A gap from dropping squares of the density: 6 electrons in 5 orbitals of formaldoxime with its C–N–O angle at 115°

Formaldoxime (CH₃NO, SMILES C=NO), with its C–N–O angle set to 115°. Bond lengths in Å: C–N 1.26; N–O 1.39. We keep 6 electrons in 5 localized RHF/cc-pVDZ orbitals, and freeze the other 18. Filled in the mean field: 1 = σ(N–O), 2 = sp(N), 3 = π(C–N). Empty: 4 = π*(C–N), 5 = σ*(N–O).
H = Σ h_pq E_pq + ½ Σ (pq|rs) (E_pq E_rs − δ_qr E_ps), where E_pq = a†_p↑ a_q↑ + a†_p↓ a_q↓. It is defined by these rounded integrals, in millihartree, with h_pq = h_qp and (pq|rs) = (qp|rs) = (rs|pq). Any others are small, and are set to zero.
h11 = −3484, h22 = −3246, h33 = −2707, h44 = −2375, h55 = −2647, h12 = −190, h15 = −396, h25 = −57, h34 = 570
(11|11) = 797, (11|22) = 487, (11|33) = 410, (11|44) = 417, (11|55) = 722, (22|22) = 778, (22|33) = 480, (22|44) = 489, (22|55) = 549, (33|33) = 511, (33|44) = 507, (33|55) = 441, (44|44) = 532, (44|55) = 452, (55|55) = 725
(12|12) = 23, (13|13) = 13, (14|14) = 13, (15|15) = 204, (23|23) = 37, (24|24) = 46, (25|25) = 45, (34|34) = 153, (35|35) = 15, (45|45) = 20
(11|12) = 26, (11|15) = −41, (11|25) = 54, (11|34) = −120, (22|12) = 21, (22|15) = 142, (22|25) = −6, (22|34) = −168, (33|12) = 1, (33|15) = 97, (33|25) = −10, (33|34) = −44, (44|12) = 7, (44|15) = 95, (44|25) = −3, (44|34) = −28, (55|12) = 19, (55|15) = 9, (55|25) = 35, (55|34) = −139
(12|15) = 16, (12|25) = 28, (12|34) = −14, (13|14) = −12, (13|23) = 8, (13|24) = −10, (13|35) = 13, (13|45) = −15, (14|23) = −9, (14|24) = 12, (14|35) = −13, (14|45) = 14, (15|25) = −9, (15|34) = −52, (23|24) = −39, (23|35) = 7, (23|45) = −10, (24|35) = −10, (24|45) = 13, (25|34) = −10, (35|45) = −16

The aim is a proved window on the lowest singlet level of one symmetry, with a gap that comes from an operator below H whose levels can be written down. The exact low levels and their states were computed first, by diagonalization. No proof relies on them, but they were used to pose the problem, and help to choose the symmetry, where to start, which bounds to try or keep and when to stop. A ket such as |22ud0⟩ is the normalized, spin-adapted configuration with those occupations n1, n2, …, where u and d are single electrons that raise and lower the running spin by ½ (Condon–Shortley phases, creators in orbital order). Numbers are shown rounded, so 0.00 need not be exactly zero, and bounds are rounded outwards. Any number whose inputs aren't all shown comes from unrounded values, and a list of the lowest or largest may stop within a tie.

Setting up
Every term of H conserves the parity of n3 + n4. E₁ ≤ E₂ ≤ … are the levels of H on the 28 singlet configurations of 6 electrons with n3 + n4 even.
Measure energies from ⟨22200|H|22200⟩ = 2h11 + 2h22 + 2h33 + (11|11) + (22|22) + (33|33) + 4(11|22) + 4(11|33) + 4(22|33) − 2(12|12) − 2(13|13) − 2(23|23) = −2·3484 − 2·3246 − 2·2707 + 797 + 778 + 511 + 4·487 + 4·410 + 4·480 − 2·23 − 2·13 − 2·37 = −11426. The mean field of |22200⟩, F_pq = h_pq + Σ_r n_r [(pq|rr) − ½(pr|rq)], has F11 = −929, F22 = −594, F33 = −466, F44 = 239, F55 = 513 and F12 = −149, with the rest at most 2 in size.
The lowest diagonal energies:
  |22200⟩ at 0
  ⟨22ud0|H|22ud0⟩ = F44 − F33 − (33|44) + 2(34|34) = 239 + 466 − 507 + 2·153 = 504 (π → π*)
  ⟨2u20d|H|2u20d⟩ = F55 − F22 − (22|55) + 2(25|25) = 513 + 594 − 549 + 2·45 = 648 (sp(N) → σ*)
  ⟨22020|H|22020⟩ = 2F44 − 2F33 + (33|33) + (44|44) − 4(33|44) + 2(34|34) = 2·239 + 2·466 + 511 + 532 − 4·507 + 2·153 = 731 (π² → π*²)
  |2udud⟩ at 944.5

A trial state for E₁
Let ψ be the normalized lowest state in a trial space of selected configurations, with the mean μ (an upper bound), the residual r = (H − μ)ψ and the variance σ² = |r|². Select |22200⟩. Then μ = 0.0 and σ² = 79200. Adding a configuration f, with residual r and Δ = H_ff − μ, should lower μ by the second-order gain √(Δ²/4 + r²) − Δ/2 ≈ r²/Δ. Each addition cancels its share of σ², but brings new residuals.
Candidates to add:
  |22020⟩: r = 153, Δ = 731, gain 31, share 30%
  |u2udd⟩: r = −68, Δ = 1466.5, gain 3.1, share 6%
  |u2dud⟩: r = 65, Δ = 1147.5, gain 3.7, share 5%
  |02202⟩ (σ² → σ*²): r = 204, Δ = 1926, gain 21, share 53%
Add |22020⟩ and |02202⟩, the best two of these for μ. Then μ = −50.99 and σ² = 13000. If the first level is E and the second is at least β > μ, then ⟨(H − E)(H − β)⟩ ≥ 0 gives Temple's bound E ≥ μ − σ²/(β − μ), whose last term is the loss.

Dropping every square
For any occupations ν, put ρ_pp = n_p − ν_p and, for p < q, ρ_pq = E_pq + E_qp. With a and b running over these pairs, H = c + Σ u_a ρ_a + W, where W = ½ Σ (a|b) ρ_a ρ_b and u_pq = h_pq + Σ_r [ν_r (pq|rr) − ½(pr|rq)]. Any part of W with a positive definite matrix is a sum of squares and can be dropped, as in Onsager's argument.
Take ν from |22200⟩, so that u_pq = F_pq + ½ Σ_r (ν_r − 1)(pr|rq):
  u11 = −929 + ½(797 + 23 + 13 − 13 − 204) = −621
  u22 = −594 + ½(23 + 778 + 37 − 46 − 45) = −220.5
  u33 = −466 + ½(13 + 37 + 511 − 153 − 15) = −269.5
  u44 = 239 + ½(13 + 46 + 153 − 532 − 20) = 69
  u55 = 513 + ½(204 + 45 + 15 − 20 − 725) = 272.5
  u12 = −149 + ½(26 + 21 + 8 − 12 + 9) = −123
  u34 = 1 + ½(−12 − 39 − 44 + 28 + 16) = −24.5
  u15 = −11.5, u25 = −13.5
There W has the mean ½ Σ (pq|pq)⟨ρ_pq²⟩ = 13 + 204 + 46 + 45 + 153 + 15 = 476, so c = −476. The matrix (a|b) is positive definite, by an exact check, so W ≥ 0. That leaves the one-electron operator 1746 + Σ u_pq E_pq. Rotating the orbitals within each symmetry to diagonalize u turns its diagonal into −656.0, −186.0, −271.3, 70.8 and 272.9. The lowest fillings in this sector:
  22200, one singlet: 1746 − 2·656.0 − 2·185.95 − 2·271.26 = −480.4
  22110, one singlet: −480.4 + 271.26 + 70.76 = −138.4
  21201, one singlet: −480.4 + 186.0 + 272.9 = −21.5
So E₁ ≥ −481 and E₂ ≥ −139. With β = −139, which isn't above μ, there's no bound yet.

Keeping the Coulomb terms
For a diagonal bound, keep back C = ½κ Σ (pp|qq) ρ_pp ρ_qq − ½η Σ ρ_pp² from W, and borrow ½ε ρ_pq² for each p < q, with ε large enough that the rest is positive definite given Σ ρ_pp = 0. Since ρ_pq is at most m = 2 − |n_p + n_q − 2| in size, H is at least the diagonal B = c + Σ u_pp ρ_pp + C − Σ |u_pq| m − ½ε Σ m². Scan 21 pairs of κ and η. With β for level 2 of B, these rows have the best pair and some others:
  κ = 0 and η = 0: ε = 0, β = −236.5
  κ = 0.5 and η = 0: ε = 8.5, β = −306
  κ = 0.8 and η = 0: ε = 220, β = −2760
  κ = 1 and η = 5: ε = 5186.5, β = −72257
  κ = 1 and η = 10: ε = 2517, β = −34894
  κ = 1 and η = 20: ε = 1183.5, β = −16245
  κ = 1 and η = 40: ε = 519.5, β = −6989
With κ = 0 and η = 0, an exact check allows ε = 0, and B is lowest in this sector for these occupations:
  22200, one singlet: −476 + 0 + 0 − 99 + 0 = −575
  22110, one singlet: −476 + 338.5 + 0 − 99 + 0 = −236.5
  21201, one singlet: −476 + 493 + 0 − 210.5 + 0 = −193.5
So E₁ ≥ −575 and E₂ ≥ −237. With β = −237, which isn't above μ, there's no bound yet.

Giving the squares back to the lowest configurations
On |22200⟩, |22ud0⟩, |2u20d⟩, |20220⟩ and |22020⟩, B is −575, −236.5, −193.5, −166 and 102, whereas H_ff is 0, 504, 648, 1112 and 731. On the rest, B ≥ 144. Of five such sets of lowest configurations that were tried, this one best combines a wide gap with a small matrix.
Let i and j run over a model space, and on the span of the other configurations let H be at least a diagonal matrix with entries b_f > e. Completing the square in their amplitudes folds them into the effective Hamiltonian M_ij = H_ij − Σ_f H_if H_fj/(b_f − e) (Löwdin's partitioning). As H − e has no more negative eigenvalues than M − e, and M falls as e rises, level k is at least the lesser of e and M's k-th eigenvalue.
Fold into |22200⟩, |22ud0⟩, |2u20d⟩, |20220⟩ and |22020⟩, with b_f = B_f and e = 130. This e is a round value near the best one, which was found numerically. The largest terms:
  |2udud⟩: couplings 20, −11, −37, −10, −10; H_ff = 944.5, b_f − e = 15
  |2u02d⟩: couplings 0, −10, 153, 9.9, 14; H_ff = 1387, b_f − e = 353.5
  |20202⟩: couplings 45, 0, 61, 20, 0; H_ff = 1611, b_f − e = 58
  |u220d⟩: couplings 0, −89, 112, 0, 0; H_ff = 1128, b_f − e = 79
  |ud220⟩: couplings −17, −19, −14, −238, −11; H_ff = 1290, b_f − e = 102.5
  |ud202⟩: couplings 13, 0, 161, 0, 0; H_ff = 1491, b_f − e = 460.5
Then:
  M11 = 0 − 204²/863 − 45²/58 − 20²/15 − … = −135
  M22 = 504 − 89²/79 − 204²/1201.5 − 91²/756 − … = 339
  M33 = 648 − 112²/79 − 37²/15 − 153²/353.5 − … = 195
  M44 = 1112 − 238²/102.5 − 204²/1710 − 17²/15 − … = 482
  M23 = −10 + 89·112/79 − 11·37/15 + 10·153/353.5 + … = 89
M's lower triangle:
  |22200⟩: −135
  |22ud0⟩: 12, 339
  |2u20d⟩: 8, 89, 195
  |20220⟩: 4, −3, −76, 482
  |22020⟩: 145, 18, −20, 22, 651
Its eigenvalues are −161, 138.5, 371, 502 and 682. So E₂ ≥ 130. With β = 130, E₁ ≥ −50.99 − 13000/181 = −123.
Keeping squares within bonds was also tried, and gives β = −243 (computed), so it isn't used.

Improving the trial state for E₁
Candidates to add:
  |2udud⟩: r = 0.976·20 + 0.19·10 = 21.4, Δ = 995, gain 0.46, share 4%
  |20220⟩ (sp(N)² → π*²): r = 0.976·46 − 0.19·37 = 38, Δ = 1163, gain 1.2, share 11%
  |20202⟩ (sp(N)² → σ*²): r = 0.976·45 − 0.10·23 = 41.6, Δ = 1662, gain 1.0, share 13%
  |u2udd⟩ (σ π → π* σ*): r = −0.976·67.5 + 0.191·90 + 0.10·90 = −39.7, Δ = 1517, gain 1.0, share 12%
  |u2dud⟩: r = 0.976·65 − 0.19·22 − 0.10·22 = 57, Δ = 1198, gain 2.7, share 25%
  |ud202⟩: r = 0.101·181 + 0.976·12.7 = 30.7, Δ = 1542, gain 0.61, share 7%
  |02022⟩ (σ² π² → π*² σ*²): r = −0.191·204 − 0.101·153 = −54.4, Δ = 2714, gain 1.1, share 23%
Add all but |2udud⟩ and |u2udd⟩, the best five of these for the window. Then μ = −57.9 and σ² = 1780. So E₁ ≥ −57.93 − 1782/188 = −67.5. Choosing by gain gives μ = −57.6, σ² = 2240, E₁ ≥ −69.6. From here, aim for a window of at most 5 on E₁.
The largest |r| are 27 on |u2udd⟩, 16 on |2udud⟩ and 13 on |20022⟩. This step's goal is to bring the window on E₁ below 4.6. Of the cuts on |r| that were tried (20 and 10), take the highest that meets the goal. Add all above 10, and then any whose new residuals are above it, which takes the trial space from eight to 13 configurations. Then μ = −58.91 and σ² = 466. So E₁ ≥ −58.91 − 466/189 = −61.38.

Result
So E₁ lies in [−61.38, −58.91], a window of 2.47. Diagonalization gives E₁ = −59.231 and E₂ = 461 (computed).
Temple's loss with each β, for the states with σ² = 13000 and 466:
  no squares kept, β = −139: no bound
  Coulomb terms, β = −237: no bound
  folding, β = 130: 72 and 2.5
  the exact E₂, β = 461: 25 and 0.90

A second case: the π electrons of formaldoxime with the three bonds at C each 16° out of plane

Formaldoxime (CH₃NO, SMILES C=NO), with the three bonds at C each 16° out of plane. Bond lengths in Å: C–N 1.26. We keep 4 electrons in 3 localized RHF/cc-pVDZ orbitals, and freeze the other 20. Filled in the mean field: 1 = p(O), 2 = π(C–N). Empty: 3 = π*(C–N).
Now H has these integrals:
h11 = −1849, h22 = −1539, h33 = −1220, h12 = −101, h13 = −42, h23 = 148
(11|11) = 748, (11|22) = 286, (11|33) = 309, (22|22) = 503, (22|33) = 507, (33|33) = 537
(12|12) = 6, (13|13) = 26, (23|23) = 156
(11|12) = 9, (11|13) = 90, (11|23) = −59, (22|12) = 4, (22|13) = −37, (22|23) = −32, (33|12) = 4, (33|13) = −37, (33|23) = −35
(12|23) = −26, (13|23) = −5

The aim is a proved window on the lowest singlet level, with a gap that comes from an operator below H whose levels can be written down. Again the exact levels and states were used to pose the problem, and help to choose where to start, which bounds to try or keep and when to stop.

Setting up
E₁ ≤ E₂ ≤ … are the levels of H on the 6 singlet configurations of 4 electrons.
Measure energies from ⟨220|H|220⟩ = 2h11 + 2h22 + (11|11) + (22|22) + 4(11|22) − 2(12|12) = −2·1849 − 2·1539 + 748 + 503 + 4·286 − 2·6 = −4393. The mean field of |220⟩ has F11 = −535, F22 = −470, F33 = 230 and F12 = −88, with the rest at most 2 in size.
The diagonal energies:
  |220⟩ at 0
  ⟨2ud|H|2ud⟩ = F33 − F22 − (22|33) + 2(23|23) = 230 + 470 − 507 + 2·156 = 505 (π → π*)
  ⟨u2d|H|u2d⟩ = F33 − F11 − (11|33) + 2(13|13) = 230 + 535 − 309 + 2·26 = 508 (p(O) → π*)
  ⟨202|H|202⟩ = 2F33 − 2F22 + (22|22) + (33|33) − 4(22|33) + 2(23|23) = 2·230 + 2·470 + 503 + 537 − 4·507 + 2·156 = 724 (π² → π*²)
  |ud2⟩ at 844, |022⟩ at 1631

A trial state for E₁
Select |220⟩. Then μ = 0.0 and σ² = 25100.
Candidates to add:
  |202⟩: r = 156, Δ = 724, gain 32, share 97%
Add it. Then μ = −32.18 and σ² = 1520.

Dropping every square
Take ν from |220⟩, so that u_pq = F_pq + ½ Σ_r (ν_r − 1)(pr|rq):
  u11 = −535 + ½(748 + 6 − 26) = −171
  u22 = −470 + ½(6 + 503 − 156) = −293.5
  u33 = 230 + ½(26 + 156 − 537) = 52.5
  u13 = 0 + ½(90 − 26 + 37) = 50.5
  u12 = −79, u23 = −0.5
There W has the mean ½ Σ (pq|pq)⟨ρ_pq²⟩ = 26 + 156 = 182, so c = −182. The matrix (a|b) is positive definite, by an exact check, so W ≥ 0. That leaves the one-electron operator 747 + Σ u_pq E_pq. Rotating the orbitals to diagonalize u turns its diagonal into −142.8, −333.5 and 64.3. The lowest fillings in this sector:
  220, one singlet: 747 − 2·142.8 − 2·333.47 = −205.5
  121, one singlet: −205.52 + 142.8 + 64.26 = 1.5
  211, one singlet: −205.5 + 333.47 + 64.26 = 192.2
So E₁ ≥ −206 and E₂ ≥ 1. With β = 1, E₁ ≥ −32.18 − 1520/33.2 = −78.

Keeping squares within bonds
To keep more, split the orbitals into pieces, and keep back from W some squares within single pieces. Borrow ½ε ρ_pq² for each pair across pieces, with ε the least whole number that makes the rest positive definite given Σ ρ_pp = 0. For such a pair u ρ_pq − ½ε ρ_pq² ≥ −(|u| + ε) m, where m can be n_p + n_q, 2 or 4 − n_p − n_q, and we take these for ν_p + ν_q below, at and above 2. What remains is a sum of independent pieces, whose levels add.
The pieces are (2,3) and orbital 1. With nothing kept, ε = 0 and level 2 is β = −139, with three electrons in (2,3) and one electron in orbital 1. Each round scans a grid of multiples for each square, and a grid of changes to all of them at once. Each row is the best of one scan.
Changing these multiples of squares, with any others as they were (a negative one is borrowed):
  45ρ23²: ε = 5, β = −109
  100(ρ22 + ρ33)²: ε = 9, β = −66
  40ρ23² and 50(ρ22 + ρ33)²: ε = 4, β = −61
Keep 40ρ23² and 50(ρ22 + ρ33)². Level 2 then has three electrons in (2,3) and one electron in orbital 1.
Changing these multiples of squares:
  45ρ23²: ε = 5, β = −59
  150(ρ22 + ρ33)²: ε = 19, β = −6
  55ρ23² and 100(ρ22 + ρ33)²: ε = 10, β = −14
Keep 150(ρ22 + ρ33)². Level 2 then has three electrons in (2,3) and one electron in orbital 1.
Changing these multiples of squares:
  60ρ23²: ε = 19, β = 14
  100(ρ22 + ρ33)²: ε = 9, β = −26
  65ρ23² and 175(ρ22 + ρ33)²: ε = 29, β = 14
Keep 60ρ23². Level 2 then has three electrons in (2,3) and one electron in orbital 1. Another round finds nothing worth keeping.
Keeping 60ρ23² + 150(ρ22 + ρ33)², an exact check allows ε = 19. The pairs across pieces take c to −321 and the u_pp to −73, −195.5 and 52.5. Each piece's levels, for 0, 1, 2, … electrons:
  (2,3): 991; 405, 654; singlets 92, 488, 644 and triplet 248; 262, 511; 705
  orbital 1: 146; 73; 0
The lowest sums that can be a singlet:
  nothing excited: −321 + 92.5 + 0 = −228.5
  three electrons in (2,3) and one electron in orbital 1: −321 + 262.5 + 73 = 14.5
  the second singlet of (2,3): −321 + 488 + 0 = 167.0
So E₁ ≥ −229 and E₂ ≥ 14. With β = 14, E₁ ≥ −32.18 − 1515/46.2 = −65.0.
Keeping the Coulomb terms was also tried, and gives β = −41 in the best try (computed), so it isn't used. Treating the lowest few configurations exactly was also tried, and gives β = 280 in the best try (computed), but the simpler bounds above are kept.

Improving the trial state for E₁
Candidates to add:
  |u2d⟩: r = −0.20·37 = −7.4, Δ = 540, gain 0.10, share 4%
  |ud2⟩ (p(O) π → π*²): r = 0.202·111.7 + 0.979·7.1 = 29.5, Δ = 876, gain 0.99, share 57%
  |022⟩ (p(O)² → π*²): r = 0.979·26 − 0.20·6 = 24.3, Δ = 1663, gain 0.35, share 39%
Add |ud2⟩ and |022⟩, the best two of these for the window. Then μ = −33.676 and σ² = 13.9. So E₁ ≥ −33.6755 − 13.93/47.7 = −33.968.

Result
So E₁ lies in [−33.968, −33.675], a window of 0.293. Diagonalization gives E₁ = −33.7022 and E₂ = 415 (computed).
Temple's loss with each β, for the states with σ² = 1520 and 13.9:
  no squares kept, β = 1: 46 and 0.40
  squares within bonds, β = 14: 33 and 0.29
  the exact E₂, β = 415: 3.4 and 0.031